Exact dimer ground states of a spin-½ chain with two dimers per cell

Each cell n ∈ ℤ has spins aₙ, bₙ, cₙ and dₙ of length ½ (ħ = 1), in that order. With Tₙ = aₙ + bₙ and Uₙ = cₙ + dₙ,

H = D + λV, D = Σₙ [0.5 Tₙ² + 0.5 Uₙ²], V = Σₙ [cₙ·Tₙ₊₁ + 2 dₙ·Tₙ₊₁ + 2 cₙ·Tₙ].

Singlets on these dimers have energy 0. Bracket the range −λ₋ ≤ λ ≤ λ₊ in which no state is lower.

Bounds are rounded outwards (lower ones down, upper ones up). Percentages come from the printed bounds.

If C is a spin, or a sum of spins, outside a dimer of total spin T, and has length at most ℓ, then −r T²/2 ≤ C·T ≤ ℓ T²/2, with r = 1 for ℓ = ½ and ℓ + 1 otherwise, the triplet being the worst case. H ≥ 0 as long as each dimer's term in D pays for its terms in λV.

For λ > 0, the terms of V, grouped by dimer, obey (cₙ₋₁ + dₙ₋₁ + cₙ)·Tₙ + (dₙ₋₁ + cₙ)·Tₙ ≥ −(5/2 + 2) Tₙ²/2, so λ₊ ≥ 2/9. H is also the sum of the translates of

0.5 T₂² + (5/12) U₁² + (1/12) U₂² + λ[c₁·T₂ + 2 d₁·T₂ + 2 c₂·T₂],

which on c₁…d₂ first turns negative at |λ| = 0.4254 for total spin 0, 0.4272 for 1 and 1.0456 for 2 (and no sooner for any other), so λ₊ ≥ 0.425.

Any state with ⟨λV⟩ < 0 wins once |λ| > ⟨D⟩/|⟨V⟩|. Trial states that gained little or nothing are left out. As a product state that repeats every cell, couple b₁ with c₁ to a singlet, so that ⟨b₁·c₁⟩ = −3/4; likewise d₁ with a₂. Per cell this has ⟨D⟩ = 3/2 and ⟨V⟩ = −3, so λ₊ ≤ 1/2. The best state of a finite run, with singlets elsewhere, gives λ₊ ≤ 0.4960 on c₁…d₃ (total spin 1). Matrix-product states of bond dimension χ give λ₊ ≤ 1.7213/3.9699 ≤ 0.4336 (χ = 4) and 1.6537/3.8481 ≤ 0.4298 (χ = 8). The shares printed above for c₁…d₂ are rounded, so its optimized bound below is higher. Sharing each term among its copies in a cluster, equally or optimally, gives these lower bounds on λ₊:

best cluster tried of each length | equal shares | optimized | short of 0.4298 by | time
c₁…c₂ | 0.4149 | 0.4149 | 3.5% | 0.02 s
c₁…d₂ | 0.389 | 0.4257 | 0.95% | 0.03 s
a₁…c₂ | 0.3749 | 0.4264 | 0.79% | 0.04 s
c₁…b₃ | 0.363 | 0.4293 | 0.12% | 0.05 s
c₁…c₃ | 0.4149 | 0.4293 | 0.12% | 0.09 s
c₁…d₃ | 0.416 | 0.4293 | 0.12% | 0.2 s
b₁…d₃ | 0.416 | 0.4293 | 0.12% | 0.9 s
c₁…b₄ | 0.393 | 0.4296 | 0.047% | 4 s

So 0.4296 ≤ λ₊ ≤ 0.4298. The lower bound comes from the row c₁…b₄, and the upper from the state with χ = 8, by separate certificates that are not printed.

For λ < 0, the terms of −V, grouped by dimer, obey −(cₙ₋₁ + dₙ₋₁ + cₙ)·Tₙ − (dₙ₋₁ + cₙ)·Tₙ ≥ −(3/2 + 1) Tₙ²/2, so λ₋ ≥ 2/5. H is also the sum of the translates of

0.5 T₂² + 0.5 U₁² + λ[c₁·T₂ + 2 d₁·T₂ + 2 c₂·T₂],

which on c₁…c₂ first turns negative at |λ| = 0.8495 for total spin 3/2 and 0.8000 for 5/2 (and no sooner for any other), so λ₋ ≥ 0.8.

As a product state that repeats every cell, point a₁, b₁, c₁, d₁ up. Per cell this has ⟨D⟩ = 2 and ⟨V⟩ = 5/2, so λ₋ ≤ 4/5. So λ₋ = 4/5 exactly.